Two strictly correlated electrons in a Gaussian cloud with a Gaussian core

In continuous three-dimensional space, two electrons have a density ρ that is the sum of a part ∝ exp(−r²), holding 0.25, and a part ∝ exp(−r²/4), holding 1.75. Pairs at distance d repel with w = 1/d. V is the least mean repulsion of any plan, a joint distribution of the two positions with density ρ.

Bounds on the repulsion are rounded outwards (lower ones down, upper ones up). Percentages come from the printed numbers, and the most that a wavefunction can save is rounded up.

The distance is at most r₁ + r₂, with equality on opposite sides of the centre. Its mean is therefore at most ∫rρ ≈ 0.25·1.128 + 1.75·2.257 ≈ 4.232, and as w is falling and convex, V ≥ w(∫rρ) ≥ 0.236. Placing the second electron at −r₁ gives V ≤ ∫ρ/(4r) ≤ 0.318. Convexity also makes it best to match small radii with large ones, since swapping partners brings two distances closer together whenever one pair has both larger radii. With N(r) the mean number within r, the optimal plan has N(r₁) = t and N(r₂) = 2 − t, for t uniform in (0, 1). The two radii meet at r = 2.02.

To bound its energy, cut t into K equal slices. Since w is convex, a pair's mean repulsion in a slice is at least w at its mean distance (Jensen), and at most the chord of w there, drawn across all distances that the positions' ranges allow (w at the least, if they are unbounded). For K = 5, with the chords from unrounded radii:
t | inner radius | outer radius | mean distance | repulsion ≥ | ≤
0 to 0.2 | 0 to 0.914 | 3.45 to ∞ | 0.6622 + 4.013 | 0.2138 | 0.2900
0.2 to 0.4 | 0.914 to 1.23 | 2.94 to 3.45 | 1.080 + 3.174 | 0.2350 | 0.2374
0.4 to 0.6 | 1.23 to 1.50 | 2.58 to 2.94 | 1.370 + 2.755 | 0.2424 | 0.2439
0.6 to 0.8 | 1.50 to 1.76 | 2.29 to 2.58 | 1.632 + 2.432 | 0.2460 | 0.2473
0.8 to 1 | 1.76 to 2.02 | 2.02 to 2.29 | 1.888 + 2.150 | 0.2476 | 0.2487

Averaging over the slices, with the last upper bound standing for V in gap/V:
K | V ≥ | V ≤ | gap/V | time
1 | 0.236 | 0.496 | 110% | <0.01 s
2 | 0.236 | 0.309 | 31% | <0.01 s
5 | 0.23696 | 0.25346 | 7.0% | 0.01 s
20 | 0.23716 | 0.23929 | 0.90% | 0.03 s
100 | 0.237193 | 0.237426 | 0.098% | 0.2 s
500 | 0.2371979 | 0.2372269 | 0.012% | 0.8 s

The dual certificate is the Kantorovich potential u, with u′(r) = w′(r + f), where f is the partner's radius, and u(∞) = 0. Then u(r₁) + u(r₂) − w(d) is greatest on the plan, where it equals 0.449, so V = ∫ρu − 0.449. Uncertified values:
r | N(r) | f | w(r + f) | u(r) | u(f)
0.31 | 0.010 | 5.01 | 0.188 | 0.440 | 0.197
0.54 | 0.050 | 4.26 | 0.208 | 0.431 | 0.226
0.81 | 0.148 | 3.64 | 0.225 | 0.418 | 0.255
1.1 | 0.311 | 3.14 | 0.236 | 0.403 | 0.282
1.3 | 0.448 | 2.85 | 0.241 | 0.392 | 0.298
1.5 | 0.598 | 2.588 | 0.245 | 0.380 | 0.314
1.7 | 0.753 | 2.35 | 0.247 | 0.368 | 0.328
1.9 | 0.909 | 2.14 | 0.248 | 0.355 | 0.341
2.1 | 1.063 | 1.94 | 0.248 | 0.343 | 0.353
2.4 | 1.279 | 1.66 | 0.246 | 0.325 | 0.370
2.9 | 1.580 | 1.26 | 0.240 | 0.295 | 0.394
3.6 | 1.842 | 0.832 | 0.226 | 0.257 | 0.417

Two independent electrons with this density would repel by half the Hartree energy, 0.4283. Keeping one inside r = 2.02 and one outside, at random angles, gives the outer one's ⟨1/r⟩ = 0.3618, which gains 35% of the possible saving. No wavefunction with this density can save more than 44.7% of the 0.4283.